Stacking of close-packed layers, with J₁, J₂, J₄ and K

An infinite stack of close-packed layers has each layer in position A, B or C, unlike the one below. Let σᵢ = +1 if the step to layer i is A→B, B→C or C→A, and −1 otherwise. The energy is the sum over i of w = −J₁σᵢ₋₁σᵢ − J₂σᵢ₋₂σᵢ − J₄σᵢ₋₄σᵢ − Kσᵢ₋₃σᵢ₋₂σᵢ₋₁σᵢ. Bound the least energy per layer, E₀, over all sequences, for (J₁, J₂, J₄, K) = (1, −1, −2, −5) and (−2, −2, −1, 1).

Call a layer h if its two neighbours have the same position, and c otherwise. Then σ changes sign exactly at the h layers, so the letters fix every term. A sequence is a walk v → v′ on 8 states, the last three symbols, and w(x) is the cost of appending x. For any function u, u(v′) − u(v) telescopes, so E₀ ≥ min [w + u(v′) − u(v)] over all steps. Any cycle's mean cost is an upper bound, and the best u reaches the minimum mean cycle.

For (1, −1, −2, −5), no step is cheaper than appending c to hhh, so E₀ ≥ −1 − 1 − 2 − 5 = −9. Howard's policy iteration chooses one step p from each state, at first the cheapest. It keeps the best cycle, reroutes the states that miss it, and solves u(v) = w − (cycle mean) + u(v′) along p. The next round takes the steps of least w + u(v′). The table gives each round's p, after rerouting, and its u.

v | w(c) | w(h) | p₁ | u₁
ccc | 7 | −7 | h | −4
cch | 1 | −1 | h | 0
chc | −7 | 7 | c | −4
chh | −5 | 5 | c | −2
hcc | 3 | −3 | h | 0
hch | 5 | −5 | h | −4
hhc | −3 | 3 | c | 0
hhh | −9 | 9 | c | −6

Round 1: repeating (hcch) = 12R gives E₀ ≤ −3. Take u = u₁. Then no excess Δ = w + u(v′) − u(v) + 3 is negative:

v | u | Δ(c) | Δ(h)
ccc | −4 | 10 | 0
cch | 0 | 0 | 0
chc | −4 | 0 | 10
chh | −2 | 0 | 4
hcc | 0 | 2 | 0
hch | −4 | 8 | 0
hhc | 0 | 0 | 2
hhh | −6 | 0 | 12

Δ vanishes along cch → chc → hcc → cch, which repeats (cch), the polytype 6H with layers ABCACB, so E₀ = (J₂ + J₄ + K − J₁)/3 = −3. Other cycles, such as (cchh) = 12R, have no excess either. In all, 6 steps on 5 states lie on such cycles. The largest eigenvalue of their adjacency matrix is the root 1.2207 of x⁴ − x − 1, whose logarithm, 0.199, is the residual entropy per layer. Now vary J₂ alone. As E₀ is concave, certificates at the crossings and limits (not shown) prove the whole table.

a ground state | E₀ | range
(ch) = 4H | 7 + J₂ | J₂ ≤ −29/2
(cch) = 6H | (J₂ − 8)/3 | −29/2 ≤ J₂ ≤ −1
(cchh) = 12R | −3 | −1 ≤ J₂ ≤ 1
(ccchh) = 5H | (−14 − J₂)/5 | 1 ≤ J₂ ≤ 7/2
(ccchhh) = 12H | (−7 − J₂)/3 | 7/2 ≤ J₂ ≤ 25/2
(c) = 3C | 6 − J₂ | J₂ ≥ 25/2

For (−2, −2, −1, 1), no step is cheaper than appending h to hhc, so E₀ ≥ −2 − 2 − 1 − 1 = −6.

v | w(c) | w(h) | p₁ | u₁
ccc | 4 | −4 | h | −2
cch | −2 | 2 | c | 0
chc | 4 | −4 | h | 0
chh | 2 | −2 | h | 0
hcc | 2 | −2 | h | 0
hch | 0 | 0 | c | 2
hhc | 6 | −6 | h | −2
hhh | 0 | 0 | c | 0

Round 1: repeating (hc) = 4H gives E₀ ≤ −2. Take u = u₁. Then no excess Δ = w + u(v′) − u(v) + 2 is negative:

v | u | Δ(c) | Δ(h)
ccc | −2 | 6 | 0
cch | 0 | 0 | 4
chc | 0 | 6 | 0
chh | 0 | 2 | 0
hcc | 0 | 2 | 0
hch | 2 | 0 | 0
hhc | −2 | 10 | 0
hhh | 0 | 0 | 2

Δ vanishes along hch → chc → hch, which repeats (ch), the polytype 4H with layers ABCB, so E₀ = J₂ − J₄ − K = −2. Other cycles, such as (chhh) = 8H, have no excess either. In all, 6 steps on 5 states lie on such cycles. The largest eigenvalue of their adjacency matrix is the root 1.2720 of x⁴ − x² − 1, whose logarithm, 0.241, is the residual entropy per layer. Now vary K alone.

a ground state | E₀ | range
(cchh) = 12R | 1 + K | K ≤ −4
(chh) = 9R | (K − 5)/3 | −4 ≤ K ≤ −1
(chhh) = 8H | −2 | −1 ≤ K ≤ 1
(ch) = 4H | −1 − K | K ≥ 1